A lower bound from overlapping impurity models for a C₁₃H₁₃ anion with one hexagon in the Hubbard model

The neutral parent is C₁₃H₁₃, with the SMILES [CH2]c1ccc(C=CC=C)c(C=C)c1. Its 13 carbons, numbered in that order, have one π orbital each, and the 13 bonds are 1–2–…–9, 10–11–12, 2–13, 5–10 and 10–13. The Hamiltonian is H = −t Σ hᵢⱼ + U Σ nᵢ↑nᵢ↓, where hᵢⱼ = Σσ (c†ᵢσ cⱼσ + h.c.) hops along a bond. Here t = 1 and U = 4, so energies are in units of t.

We bound E₀, the lowest energy of this finite lattice model with 14 π electrons, by writing H as small impurity models plus free electrons.

Bounds are rounded outwards (lower ones down, upper ones up). Gaps and their percentages come from the printed numbers.

The Hückel levels are ±2.297, ±1.732, ±1.516, ±1.258, ±0.758, ±0.522 and 0, so 14 free electrons close a shell below a gap of 0.522. The best determinant found, which breaks spin symmetry with |n↑ − n↓| up to 0.88, gives −2.900 and a matrix-product state of bond dimension 320 gives E₀ ≤ −4.698. The difference, 1.798, serves as the correlation energy.

Let P be the spin-summed density matrix of free electrons at a temperature τ. For τ = 1, the best of seven tried for single atoms, the chemical potential is 0.23 and the occupations, each rounded from its full value, are 1.85, 1.75, 1.70, 1.63, 1.46, 1.36, 1.11, 0.85, 0.74, 0.53, 0.43, 0.36 and 0.22. In P, atom i is tied to just one other orbital, its bath fᵢ ∝ Σ Pᵢⱼcⱼ over j ≠ i. Since 4n↑n↓ = 2(n − 1)² + 2(n − 1), we take from H, for each atom, the two-orbital piece 2(nᵢ − 1)² − vΣσ(c†ᵢσfᵢσ + h.c.) + a(nᵢ − 1) + b(Σσ f†ᵢσfᵢσ − 1), with fᵢ normalized. What remains has no interaction, and the lowest energies of all the parts add up to a lower bound, although the fᵢ overlap. A piece's lowest energy is taken over all electron numbers. Below, fᵢ is row i of 100P, rounded and without its smallest entries; v, a and b are tuned; and the slack is the piece's mean in the trial state less its bound.

atom | fᵢ ∝ | v | a | b | energy ≥ | slack
1 | 40c₂ − 2c₃ − 2c₄ − 2c₁₀ − 2c₁₃ | 0.39 | −0.84 | −0.18 | −0.2898 | 0.118
2 | 40c₁ + 38c₃ + 38c₁₃ − 4c₅ − 2c₁₁ | 0.84 | −0.67 | −0.29 | −0.9671 | 0.163
3 | 41c₄ + 38c₂ − 5c₁₀ − 2c₁ − 2c₆ | 0.56 | −0.81 | −0.21 | −0.5263 | 0.140
4 | 41c₃ + 38c₅ − 5c₁₃ − 2c₁ − 2c₇ − 2c₁₁ | 0.64 | −0.77 | −0.15 | −0.6532 | 0.125
5 | 38c₄ + 38c₆ + 36c₁₀ − 4c₂ − 2c₈ − 2c₁₂ | 0.67 | −0.84 | −0.28 | −0.6961 | 0.181
6 | 40c₇ + 38c₅ − 3c₉ − 2c₃ − 2c₈ − 2c₁₁ − 2c₁₃ | 0.57 | −0.84 | −0.18 | −0.5470 | 0.144
7 | 40c₆ + 40c₈ − 2c₄ − 2c₉ − 2c₁₀ | 0.58 | −0.84 | −0.3 | −0.5520 | 0.150
8 | 43c₉ + 40c₇ − 2c₅ − 2c₆ | 0.69 | −0.64 | −0.22 | −0.7179 | 0.121
9 | 43c₈ − 3c₆ − 2c₇ | 0.41 | −0.82 | −0.2 | −0.3132 | 0.074
10 | 39c₁₃ + 38c₁₁ + 36c₅ − 5c₃ − 2c₁ − 2c₇ − 2c₁₂ | 0.73 | −0.78 | −0.29 | −0.7888 | 0.166
11 | 43c₁₂ + 38c₁₀ − 2c₂ − 2c₄ − 2c₆ | 0.61 | −0.69 | −0.26 | −0.5908 | 0.107
12 | 43c₁₁ − 3c₁₃ − 2c₅ − 2c₁₀ | 0.46 | −0.81 | −0.24 | −0.3777 | 0.052
13 | 39c₁₀ + 38c₂ − 5c₄ − 3c₁₂ − 2c₁ − 2c₆ | 0.51 | −0.85 | −0.22 | −0.4539 | 0.151

The 13 pieces add up to at least −7.4738. H's one-body matrix less theirs has eigenvalues e = 0.6595, 0.8364, 0.8615, 0.8755, 0.9015, 0.9046, 0.9061, 0.9112, 0.9191, 1.0713, 1.1945, 1.3821 and 1.7965, and the remainder is Σ e(n − 1) over those orbitals, plus (U/2)(14 − 13) = 2. With 14 electrons Σ e(n − 1) is at least −1.330, so E₀ ≥ 2 − 1.33 − 7.4738 = −6.8038. The 13 pieces' slacks add up to 1.692, which is 80% of the 2.1058 between this and the upper bound. The pieces take so much hopping that the gap at the Fermi level shrinks from 0.522 to 0.0051 in the remainder.

With P unrounded, τ sets how far the baths reach. A piece can also be a bond with its baths (orthogonalized to it and each other), any one-body terms and tuned shares of U. Each bound is found and verified in about 0.3 s for atoms and 1.6 s for bonds, and gaps are shares of the correlation energy.

τ | neighbours' share of Σ Pᵢⱼ², i ≠ j | E₀ ≥ from 13 atoms | gap | E₀ ≥ from 13 bonds | gap
0.1 | 85% | −7.900 | 178% | −6.060 | 76%
0.2 | 90% | −7.633 | 163% | −6.000 | 72%
0.3 | 93% | −7.372 | 149% | −5.919 | 68%
0.5 | 96% | −7.014 | 129% | −5.715 | 57%
0.7 | 98% | −6.847 | 120% | −5.568 | 48%
1 | 99% | −6.779 | 116% | −5.476 | 43%
2 | 99.9% | −6.851 | 120% | −5.590 | 50%

Without baths, the bounds and gaps are −12.164 (415%) for atoms, −9.091 (244%) for bonds, −6.735 (113%) for triples and −5.739 (58%) for connected sets of four. At best, −5.476 ≤ E₀ ≤ −4.698. At other U, the best of those temperatures give:

U | best determinant | E₀ ≤ | τ | E₀ ≥ from atoms | gap | τ | E₀ ≥ from bonds | gap
0.5 | −14.259 | −14.321 | 0.1 | −14.448 | 205% | 0.1 | −14.361 | 65%
1 | −12.361 | −12.607 | 0.1 | −13.050 | 180% | 0.1 | −12.738 | 53%
2 | −8.622 | −9.550 | 0.5 | −10.692 | 123% | 0.7 | −9.943 | 42%
8 | 3.758 | 2.023 | 2 | −0.870 | 167% | 2 | 0.732 | 74%